Proving the ground-state spin of a linear bridge between formally t₂g² and t₂g³ ions as the crystal field varies

The cluster has eight orbitals and nine electrons, with model parameters in eV:
- ions A and B: orbitals xz, yz and xy at ε = −7.1, with xz and yz raised by 1; U = 4, J = 0.6
- ligand L: orbitals x and y at ε = 0; no interaction
Each atom has Σ εᵢnᵢ + U Σ nᵢ↑nᵢ↓, plus Kanamori's (U − 5J/2)nᵢnⱼ − 2J Sᵢ·Sⱼ + J(c†ᵢ↑c†ᵢ↓cⱼ↓cⱼ↑ + h.c.) for each pair of its orbitals. The hopping −t Σσ (c†ᵢσ cⱼσ + h.c.) has t = 0.4 for A(xz)–L(x), A(yz)–L(y), B(xz)–L(x) and B(yz)–L(y).

Let H(λ) be this Hamiltonian with λ eV added to the levels of A(yz) and B(yz). E(S) is the finite model's lowest energy with nine electrons and total spin S. Which spin is lowest at each point of 0.5 ≤ λ ≤ 2?

Lower bounds are rounded down, intervals where the spin is proved are rounded inwards, and those that contain a crossing outwards. Percentages come from the printed intervals.

Values on a grid prove nothing in between, but each E is a minimum of functions linear in λ, and so is concave. It therefore lies above the chord through any two lower bounds, between their points, and below the straight line ⟨H(λ)⟩ of any one trial state, whose slope is that state's occupation of the raised orbitals. The lower bounds below come from verified Cholesky factorizations (the numbers of multiplets are 2352 for S = 1/2 and 216 for S = 5/2; 14 s in all), and the lines from the lowest state at each point, rounded upwards.

λ | E(1/2) ≥ | line above E(1/2) | E(5/2) ≥ | line above E(5/2) | other spins ≥
0.5 | −24.7672 | −25.7036 + 1.873λ | −24.8522 | −25.7798 + 1.8556λ | −24.8113
1 | −23.8592 | −25.6038 + 1.7447λ | −23.9520 | −25.686 + 1.7341λ | −23.9081
1.2 | −23.5179 | −25.5171 + 1.6662λ | −23.6118 | −25.6108 + 1.6659λ | −23.5677
1.266 | −23.5016 | −23.7246 + 0.1762λ | −23.5027 | −25.5801 + 1.641λ | −23.4587
1.3 | −23.4957 | −23.7183 + 0.1713λ | −23.4471 | −25.5632 + 1.6278λ | −23.4033
2 | −23.4027 | −23.6086 + 0.103λ | −22.4082 | −25.0992 + 1.3456λ | −22.9904

The lines above E(1/2) from λ = 1.3 and 2 meet at λ ≈ 1.6061, at a height of −23.4432. The nearest rival chord, under the other spins, is at −23.2227 there and clears both ends too, so S = 1/2 on that whole interval. Between λ = 1.3 and 1.266, the chord under E(5/2) minus the line −23.7183 + 0.1713λ above E(1/2) goes from 0.04851 to −0.0012658, which gives S = 1/2 from 1.3 down to 1.267. The points were chosen one at a time, each near the middle of a long stretch that was still open. Using every interval's chords and the lines from its two ends, they decide this much:

point added | proved | share of the range left open
0.5 and 2 | S = 5/2 on (0.5, 0.56); S = 1/2 on (1.63, 2) | 71%
1 | S = 5/2 on (0.5, 1.05); S = 1/2 on (1.5, 2) | 30%
1.2 | S = 5/2 on (0.5, 1.24); S = 1/2 on (1.34, 2) | 6.7%
1.3 | S = 5/2 on (0.5, 1.2654); S = 1/2 on (1.2672, 2) | 0.12%
1.266 | S = 5/2 on (0.5, 1.26667); S = 1/2 on (1.26681, 2) | 0.0093%

The sextet and the doublet cross somewhere in 1.26667 ≤ λ ≤ 1.26681. At λ = 1.266 their lines' slopes are 1.641 and 0.1762, so raising λ favours the doublet.